Lower bounds from smaller clusters, for charges (+3, −2, −2, +2) of masses (5, 2, 2, 1)

Four point charges move in continuous three-dimensional space, with H = Σ pᵢ²/2mᵢ + Σᵢ<ⱼ qᵢqⱼ/rᵢⱼ and ħ = 1. Particles 1 to 4 have charges +3, −2, −2, +2 and masses 5, 2, 2, 1. E is the bottom of the spectrum, at zero total momentum, with identical particles symmetric in space. Labels such as 12 name groups of particles. Bound E by splitting H.

Bounds are rounded outwards (lower ones down, upper ones up). Gaps, and percentages of them, come from the printed numbers.

If H is split into pieces, E is at least the sum of their ground energies. An attraction −g/r with kinetic energy νk²/2, where the momentum k is conjugate to the separation, has the ground energy −g²/(2ν). An isolated pair has ν = 1/mᵢ + 1/mⱼ:
attracting pairs | g | ν | energy alone
12, 13 | 6 | 0.7 | −180/7
24, 34 | 4 | 1.5 | −16/3

Drop the repulsions (14, 23) and divide each particle's kinetic energy equally among its attractions. Rounded down, the pairs get ν₁₂ = ν₁₃ = 0.35; ν₂₄ = ν₃₄ = 0.75, so E ≥ −½[2 × 36/0.35 + 2 × 16/0.75] ≥ −124.20. Better, particle 1 gives 0.5 to 12 and 0.5 to 13; 2 gives all to 12; 3 gives all to 13; 4 gives 0.5 to 24 and 0.5 to 34. Then ν₁₂ = ν₁₃ = 0.6; ν₂₄ = ν₃₄ = 0.5, and E ≥ −½[2 × 36/0.6 + 2 × 16/0.5] = −92.00.

At zero total momentum p₁ can be eliminated, and any combination Σcₙpₙ with cⱼ − cᵢ = 1 (and c₁ = 0) is conjugate to the separation of i and j. A semidefinite program picks
k₁₂ = p₂ + 0.168p₃ + 0.372p₄, ν₁₂ = 0.648
k₁₃ = 0.168p₂ + p₃ + 0.372p₄, ν₁₃ = 0.648
k₂₄ = −0.192p₂ + 0.062p₃ + 0.808p₄, ν₂₄ = 0.781
k₃₄ = 0.062p₂ − 0.192p₃ + 0.808p₄, ν₃₄ = 0.781
To three decimals, Σνk² is 0.698p₂² + 0.698p₃² + 1.199p₄² + 0.398p₂·p₃ + 0.399p₂·p₄ + 0.399p₃·p₄, and twice the kinetic energy is 0.7p₂² + 0.7p₃² + 1.2p₄² + 0.4p₂·p₃ + 0.4p₂·p₄ + 0.4p₃·p₄. Unrounded, the latter minus the former is positive semidefinite. So E ≥ −½[2 × 36/0.648 + 2 × 16/0.781] ≥ −76.05.

A triple can also keep part of a repulsion. Each takes a positive part of the kinetic form, which fixes its three ν (rounded here, with their shares of the isolated values; the rest of each is spent in triples that lack that pair). Its energy is at least inf (hφ)/φ for its Hamiltonian h and any φ > 0 (Barta). Here log φ is a polynomial of 255 terms in compactified distances, and Bernstein expansions verify the infimum. With optimized shares:
123: potential −4.08/r₁₂ − 4.08/r₁₃ + 4/r₂₃, with ν₁₂ = 0.4354 (62%), ν₁₃ = 0.4354 (62%), ν₂₃ = 0.4497 (45%). Its pair 12 alone would have −19.12, and the triple is above −20.373.
124 (and likewise 134): potential −1.92/r₁₂ − 4/r₂₄ + 3/r₁₄, with ν₁₂ = 0.2631 (38%), ν₂₄ = 0.9805 (65%), ν₁₄ = 0.4565 (38%). Its pair 24 alone would have −8.159, and the triple is above −8.226.
No attraction goes to 234. So E ≥ −20.373 − 2 × 8.226 ≥ −36.83.

From above, 200 correlated Gaussians give E ≤ −35.10, in ball arithmetic. Relative to that energy:
pieces | E ≥ | gap | seconds
pairs, equal shares | −124.20 | 254% | –
pairs, tuned shares | −92.00 | 162% | –
pairs, mixed momenta | −76.05 | 117% | 0.02
triples | −36.83 | 4.9% | 51
Thus −36.83 ≤ E ≤ −35.10, from the row for triples. Triples close 96% of the gap that pairs leave.

The rest is uncertified. The triples' own trial energies add up to −36.56, so up to about 16% of their gap comes from bounding them, and the rest from the splitting. With the repulsions dropped, the best triples would give about −74.7. In the Gaussian state the repulsion is 9.48 (14) and 14.8 (23), or 59% of the pairs' gap of 40.95. Each triple's mean in that state exceeds its bound. The last column is the loss, relative to |E|, of the best splitting without that triple and its copies.
triple | mean | excess, over all copies | loss without it
123 | −19.745 | 0.628 | 47%
124 (×2) | −7.682 | 1.088 | 48%

The relaxations' optimal ⟨1/r⟩, beside the Gaussian state's:
pairs | coupling | pairs' optimum | triples' optimum | Gaussians
12, 13 | −6 | 9.26 | 6.4 | 6.73
14 | +6 | dropped | 1.6 | 1.58
23 | +4 | dropped | 3.0 | 3.69
24, 34 | −4 | 5.12 | 2.2 | 1.70